Band bottom of a body-centred tetragonal array of quantum dots with space group I4

A particle in the infinite continuum has H = −∇²/(4π²) + V. The cell is spanned by perpendicular vectors of lengths 1, 1 and 0.8, with the extra translation (1/2, 1/2, 1/2). With centres in fractional coordinates, V = −4 in balls of radius 0.09 centred at (1/8, 0.85, 0.15), (0.15, 1/8, 0.15), (0.35, 3/8, 0.65) and (3/8, 0.65, 0.65); V = −8 in balls of radius 0.06 centred at (0, 1/4, 3/4), (0, 3/4, 3/4), (1/4, 0, 3/4) and (1/4, 1/2, 1/4); and V = 0 elsewhere. Bound its least energy E₀.

Bounds are rounded outwards (lower ones down, upper ones up), and each term in a sum's upper bound is rounded up. Percentage widths come from the printed numbers.

The balls fill f = 8×(4π/3)×0.09³/0.8 ≈ 0.030536 and 8×(4π/3)×0.06³/0.8 ≈ 0.009048 of the cell. So ⟨V⟩ ≈ −0.19453, its variance is σ² ≈ 1.0298, and −8 ≤ E₀ ≤ −0.1945. Wave vectors are listed in the reciprocal basis, so exp(2πi G·r) is periodic for integers G = (h, j, l) with h + j + l even, and |G|² = h² + j² + 1.5625l². The ground state is periodic, and every wave but the constant has kinetic energy t = |G|² ≥ 2. Temple's bound fails, since 2 − 8 doesn't exceed ⟨V⟩. Capping all those t at 2 lowers H to 2 + V minus 2 times the projector on the constant. So E is a lower bound if 2 + V − E is positive, with harmonic mean at least 2. At E = −6.0243 that mean is 1/(0.030536/4.0243 + 0.009048/0.0243 + 0.960416/8.0243) ≈ 2.00151.

The Fourier coefficients are V(G) = Σ V f F S, where F = 3(sin x − x cos x)/x³ at x = 2π|G| × radius, and S is the mean of exp(−2πi G·r) over the centres. Let w sum |V(G)|² over a set of equivalent G, so that by Parseval the w total σ². Off the constant, H ≥ t − 8, so by the Schur complement any E below −6 with Σ w/(t − 8 − E) ≤ ⟨V⟩ − E is a lower bound. Try E = −6.0017, with F and w calculated from unrounded values:

G | count | t | x | F | S | w | w/(t − 1.9983) ≤
(1, 1, 0) | 4 | 2 | 0.80, 0.53 | 0.937, 0.972 | 0.416, 0 | 0.00906049 | 5.32970
(1, 0, 1) | 8 | 2.5625 | 0.91, 0.60 | 0.920, 0.964 | 0.381 − 0.524i, 0.5i | 0.019251 | 0.03413
(2, 0, 0) | 4 | 4 | 1.13, 0.75 | 0.878, 0.944 | −0.155, 0 | 0.00110 | 0.00055
(0, 0, 2) | 2 | 6.25 | 1.41, 0.94 | 0.814, 0.914 | −0.309 − 0.951i, −1 | 0.036647 | 0.00862
(2, 1, 1) | 8 | 6.5625 | 1.45, 0.97 | 0.805, 0.910 | −0.024 + 0.033i, −0.5i | 0.00708 | 0.00156
(1, 2, 1) | 8 | 6.5625 | 1.45, 0.97 | 0.805, 0.910 | −0.104 + 0.144i, −0.5i | 0.00367 | 0.00081
(2, 2, 0) | 4 | 8 | 1.60, 1.07 | 0.766, 0.891 | 0, −1 | 0.01663 | 0.00278
(1, 1, 2) | 8 | 8.25 | 1.62, 1.08 | 0.760, 0.888 | −0.128 − 0.395i, 0 | 0.0119 | 0.00191

The remaining 0.9245, or 90% of σ², has t ≥ 10 and adds at most 0.11554. The total, 5.49560, is under ⟨V⟩ − E ≥ 5.80717, so E₀ ≥ −6.0017, which beats −6.0243.

Now keep all waves below t = Λ, and write [g] for a function's matrix in them. Schur's bound subtracts ([V²] − [V]²)/(Λ − 8 − E) from [V]. Capping the kinetic energy at Λ replaces [V] by [1/(Λ + V − E)]⁻¹ − Λ + E, since a positive g is at least [1/g]⁻¹. Either way, E is a lower bound if t plus that matrix has no eigenvalue below E.

waves | Λ | Ritz (upper) | Schur | capped | width/(⟨V⟩ − E₀) | time
1 | 2 | −0.19 | −6.18 | −6.03 | 7916% | 4 ms
17 | 6.25 | −0.20 | −2.35 | −2.09 | 2562% | 6 ms
47 | 10 | −0.22 | −0.72 | −0.54 | 434% | 9 ms
167 | 22.25 | −0.250 | −0.321 | −0.306 | 76% | 67 ms
369 | 38.6 | −0.261 | −0.286 | −0.283 | 30% | 0.5 s
995 | 72 | −0.2683 | −0.2753 | −0.2748 | 8.8% | 9.4 s

So −0.2748 ≤ E₀ ≤ −0.2683. The table's percentages take ⟨V⟩ − E₀ as 0.07377. From 167 waves on, the width falls about as Λ^−1.8. The Ritz state has kinetic energy 0.098, and 6.1% and 1.5% of its weight in the two sets of balls, which fill 3.1% and 0.90%.

Second-order perturbation theory has Σw/t ≈ 0.00453 + 0.00751 + 0.00028 + 0.00586 + 0.00108 + 0.00056 + 0.00208 + 0.00144, plus at most 0.09245. Its energy, in [−0.3104, −0.2178], isn't placed on either side of E₀ by these bounds.

At other strengths:

V scaled by | ⟨V⟩ | capped, one wave | E₀ from 369 waves
−1 | 0.1945 | 0.0556 | [0.1464, 0.1538]
0.25 | −0.0486 | −0.2170 | [−0.05287, −0.05203]
1 | −0.1945 | −6.0243 | [−0.283, −0.261]
4 | −0.7781 | −30.0194 | [−8.3, −3.4]